Ground-state bootstrap of coupled anharmonic modes

On the whole of ℝ³, with ħ = 1, H = ½(p_x² + p_y² + p_z²) + V and
  V = −0.5x² + 0.25x⁴ + 0.5y² + 0.1y⁴ + z² + z⁴ + x²y² − 0.5xyz − 0.1yz.
Bound the ground energy E₀ on both sides.

Bounds, including derived ones, are rounded outwards (lower ones down, upper ones up). Widths, growth factors and percentages come from the printed numbers.

The ground state is invariant under (y, z) → (−y, −z). The partial derivatives of V are
  V_x = x³ + 2xy² − 0.5yz − x
  V_y = 2x²y + 0.4y³ − 0.5xz + y − 0.1z
  V_z = 4z³ − 0.5xy − 0.1y + 2z
Stationarity, ⟨[H, O]⟩ = 0, gives
  O = xp_x: ⟨p_x²⟩ = ⟨x⁴⟩ + 2⟨x²y²⟩ − 0.5⟨xyz⟩ − ⟨x²⟩
  O = yp_y: ⟨p_y²⟩ = 2⟨x²y²⟩ + 0.4⟨y⁴⟩ − 0.5⟨xyz⟩ + ⟨y²⟩ − 0.1⟨yz⟩
  O = zp_z: ⟨p_z²⟩ = 4⟨z⁴⟩ − 0.5⟨xyz⟩ − 0.1⟨yz⟩ + 2⟨z²⟩
  O = p_x: ⟨x³⟩ + 2⟨xy²⟩ − 0.5⟨yz⟩ − ⟨x⟩ = 0
  O = yp_z − zp_y: −2⟨x²yz⟩ − 0.4⟨y³z⟩ + 4⟨yz³⟩ − 0.5⟨xy²⟩ + 0.5⟨xz²⟩ − 0.1⟨y²⟩ + ⟨yz⟩ + 0.1⟨z²⟩ = 0
So E₀ = ⟨ε⟩, with ε = 0.75x⁴ + 3x²y² + 0.3y⁴ + 3z⁴ − 1.25xyz − x² + y² − 0.2yz + 2z².

Every state has ⟨O†O⟩ ≥ 0, and the ground state also has ⟨O†[H, O]⟩ ≥ 0, as O cannot lower its energy. For O = ∂_x + W, with a polynomial W, these are ⟨P⟩ ≥ 0 and ⟨N⟩ ≥ 0, where
  P = xV_x + W² − W_x, N = ½V_xx − 2WV_x + 0.5|∇W|², and likewise in the other variables.

From below:
  O = ∂_x + 0.5x: P₁ = x⁴ + 2x²y² − 0.5xyz − 0.75x² − 0.5
  O = ∂_y + 1.3y: P₂ = 2x²y² + 0.4y⁴ − 0.5xyz + 2.69y² − 0.1yz − 1.3
  O = ∂_z + 1.8z − 0.3xy: P₃ = 0.09x²y² + 4z⁴ − 1.58xyz − 0.1yz + 5.24z² − 1.8
  ε − 0.5P₁ − 0.5P₂ − 0.5P₃ = 0.25x⁴ + 0.955x²y² + 0.1y⁴ + z⁴ + 0.04xyz − 0.625x² − 0.345y² − 0.1yz − 0.62z² + 1.8
This equals 1.3 + Σ vᵀGv, where the positive pivots of G's Gaussian elimination show that it is a sum of squares:
  v = (z², yz, y², x², 1), G = [1, 0, −0.04, −0.0032, −0.3125; 0, 0.08, 0, 0.039, −0.05; −0.04, 0, 0.1, 0.1475, −0.1725; −0.0032, 0.039, 0.1475, 0.25, −0.3125; −0.3125, −0.05, −0.1725, −0.3125, 0.5], pivots ≈ 1.0, 0.080, 0.098, 0.010, 0.0091
  v = (xz, xy, z), G = [0.0064, −0.039, 0; −0.039, 0.66, 0.02; 0, 0.02, 0.005], pivots ≈ 0.0064, 0.42, 0.0041
Hence E₀ ≥ 1.3.

From above:
  O = ∂_x + 2x: N₄ = −4x⁴ − 8x²y² + 2xyz + 5.5x² + y² + 1.5
  O = ∂_y + 2.1y: N₅ = −8.4x²y² − 1.68y⁴ + 2.1xyz + x² − 3.6y² + 0.42yz + 2.705
  O = ∂_z + 2.6z: N₆ = −20.8z⁴ + 2.6xyz + 0.52yz − 4.4z² + 4.38
  −ε − 0.22N₄ − 0.23N₅ − 0.21N₆ = 0.13x⁴ + 0.692x²y² + 0.0864y⁴ + 1.368z⁴ − 0.219xyz − 0.44x² − 0.392y² − 0.0058yz − 1.076z² − 1.87195
This equals −2.57 + Σ vᵀGv:
  v = (z², yz, y², x², 1), G = [1.368, 0, −0.003, 0, −0.55405; 0, 0.006, 0, 0, −0.0029; −0.003, 0, 0.0864, 0.0955, −0.196; 0, 0, 0.0955, 0.13, −0.22; −0.55405, −0.0029, −0.196, −0.22, 0.69805], pivots ≈ 1.4, 0.0060, 0.086, 0.024, 0.022
  v = (xy, z), G = [0.501, −0.1095; −0.1095, 0.0321], pivots ≈ 0.50, 0.0082
Hence E₀ ≤ 2.57.

Give weight 1 to x, y and z and weight 2 to each momentum. Both conditions, for all O up to a total weight, and stationarity, for products of two such O, form a semidefinite program in the moments. Its least and greatest ⟨H⟩ bound E₀, and its duals are checked exactly. The width between the bounds is relative to the zero-point energy, E₀ − min V ≈ 2.08.

constraints | free moments | lower | upper | width | seconds
⟨V⟩ with position moments only | 18 | −0.2501 | none | — | 0.02
weight 2, without ⟨O†[H, O]⟩ ≥ 0 | 16 | 1.33 | none | — | 0.03
weight 2 (13 operators) | 24 | 1.33 | 2.48 | 0.55 | 0.04
weight 3 (32 operators) | 68 | 1.8203 | 1.891 | 0.034 | 0.2
weight 4 (71 operators) | 135 | 1.825821 | 1.8272 | 6.6×10⁻⁴ | 3
weight 5 (140 operators) | 274 | 1.82586179 | 1.8258655 | 1.8×10⁻⁶ | 45

Trial states give E₀ ≤ 1.842 (Hartree product) and E₀ ≤ 1.82586194 (24 oscillator states a variable). The bootstrap's upper bound passes the first at weight 4.

With constraints left out at weight 3, each bound's distance from the opposite end of the best interval, [1.82586179, 1.82586194], grows by the factor in brackets:

restriction | lower | upper
no O above weight 2 mixes three variables | 1.8202 (×1.0) | 1.891 (×1.0)
⟨O†[H, O]⟩ ≥ 0 only to weight 2, stationarity kept | 1.33 (×89) | 2.48 (×10)
⟨O†O⟩ only to weight 2 | 1.33 (×89) | 2.48 (×10)
no O of weight 3 acts on x | 1.47 (×64) | 2.25 (×6.5)
no O of weight 3 acts on y | 1.64 (×33) | 2.13 (×4.7)

The same constraints bound other means. The further columns are uncertified.

mean of | certified at weight 3 | a loose optimum at weight 2, without ⟨O†[H, O]⟩ ≥ 0 | Hartree product state
x | [−0.07, 0.07] | 0.0012 | 0 within 10⁻⁴
x² | [0.479, 0.577] | 1.01 | 0.51
y² | [0.321, 0.346] | 0.37 | 0.32
z² | [0.2297, 0.2358] | 0.28 | 0.23
x²y² | [0.135, 0.170] | 0 within 10⁻⁴ | 0.17
yz | [−0.0004, 0.0091] | 0.0069 | 0 within 10⁻⁴
x²z² | [0.110, 0.152] | 0.29 | 0.12
x⁴ | [0.69, 0.84] | 1.26 | 0.69
p_x² | [0.499, 0.571] | 0.25 | 0.51

The variance of z is at least 0.229, so the dipole sum rule makes its polarizability at least 4 × 0.229² ≥ 0.209. A Gaussian with variances 0.48, 0.33 and 0.23 gives E₀ ≤ 1.8603, above the best upper bound by 1.7% of the zero-point energy. The harmonic approximation min V + ½Σω, with min V ≈ −0.25 and ω ≈ 1.31, 1.41, 1.81, gives 2.015, which is provably too high.